A one-dimensional cluster A₂B with contact forces

The real line holds two bosons A of mass 2 and one particle B of mass 3. H = Σpᵢ²/2mᵢ + Σgᵢⱼδ(xᵢ − xⱼ) over three pairs (ħ = 1), where g(AA) = −1 and g(AB) = −3. Is A₂B stable, and where is the bottom E of its spectrum?

Decimal bounds, including those on the margin of stability, are rounded outwards (lower ones down, upper ones up). Percentages come from the printed bounds.

A pair of reduced mass μ has the cusp exp(−κ|x|), with κ = −μg: κ(AA) = 1 × 1 = 1 and κ(AB) = 3 × 6/5 = 18/5. So A₂ is bound at −½ × 1 × 1 = −1/2 and AB is bound at −½ × 18/5 × 3 = −27/5.

Hall–Post: the internal kinetic energy is the sum of the pairs' relative ones with weights (mᵢ + mⱼ)/7, and each weight divides that pair's energy. That gives E ≥ −(1/2)/(4/7) − 2 × (27/5)/(5/7) = −3199/200 = −15.9950.

Barta: E is at least the least Hψ/ψ of any positive ψ. The product ψ of the three cusps cancels every δ, and decays in each gap at the rate a = Σκ of the pairs spanning it. With vᵢ = −∂ᵢ ln ψ/mᵢ, the two orderings up to reflection have
ordering | a | v | Hψ/ψ = −Σ½mv² | probability
AAB | 23/5, 36/5 | −23/10, −13/10, 12/5 | −529/100 − 169/100 − 216/25 = −781/50 | 23/41
ABA | 23/5, 23/5 | −23/10, 0, 23/10 | −529/100 − 529/100 = −529/50 | 18/41
The least value, in AAB, proves E ≥ −781/50 = −15.6200. The probabilities go as 1/Πa, halved for ABA with no separate mirror image, and averaging gives E ≤ −5497/410 ≤ −13.4073.

The v need not be a gradient. Squaring ∂ᵢ + mᵢvᵢ proves E ≥ −max Σ½mv² whenever the separation speeds of two neighbours, before and after their exchange, add up to at least −2g: 2 for AA and 6 for AB. The optimum rounds to this, with v reversed and negated in mirror images.
ordering | v | Σ½mv²
AAB | −2.17, −1.17, 2.23 | 13.53715
ABA | −2.6, 0, 2.6 | 13.52
In AAB, for instance, AA has 2 × 1 = 2 and AB has 3.4 + 2.6 = 6 with ABA. Hence E ≥ −13.53715.

For an upper bound, let the rate in a gap depend freely on the two groups that it separates: a = 4.8 for A–AB and 6.9 for B–A₂.
ordering | probability | v | Σ½mv² | contacts Σga
AAB | 0.5818 | −2.4, −1.05, 2.3 | 14.80 | −4.8 − 20.7 = −25.5
ABA | 0.4182 | −2.4, 0, 2.4 | 11.52 | −14.4 − 14.4 = −28.8
The unrounded entries give E ≤ −13.4530, and sums of 3, 8 and 24 such functions, with identical particles told apart and then symmetrized, give −13.4749, −13.4807 and −13.4816 (0.64 s).

Against E ≤ −13.4816, relative gaps are 19% for Hall–Post, 16% for Barta and 0.36% for the unrounded v, whose bound is −13.5305 (7 ms). Uncertified, the optimum's multipliers (and the trial state) give probability 0.609 (0.590) to AAB and 0.391 (0.410) to ABA, while ⟨δ⟩ is 2.64 (2.73) for AA and 4.07 (4.04) for AB.

Thresholds are −27/5 for A + AB and −1/2 for B + A₂. So A₂B is stable, by at least 8.0816 and at most 8.1305, against A + AB.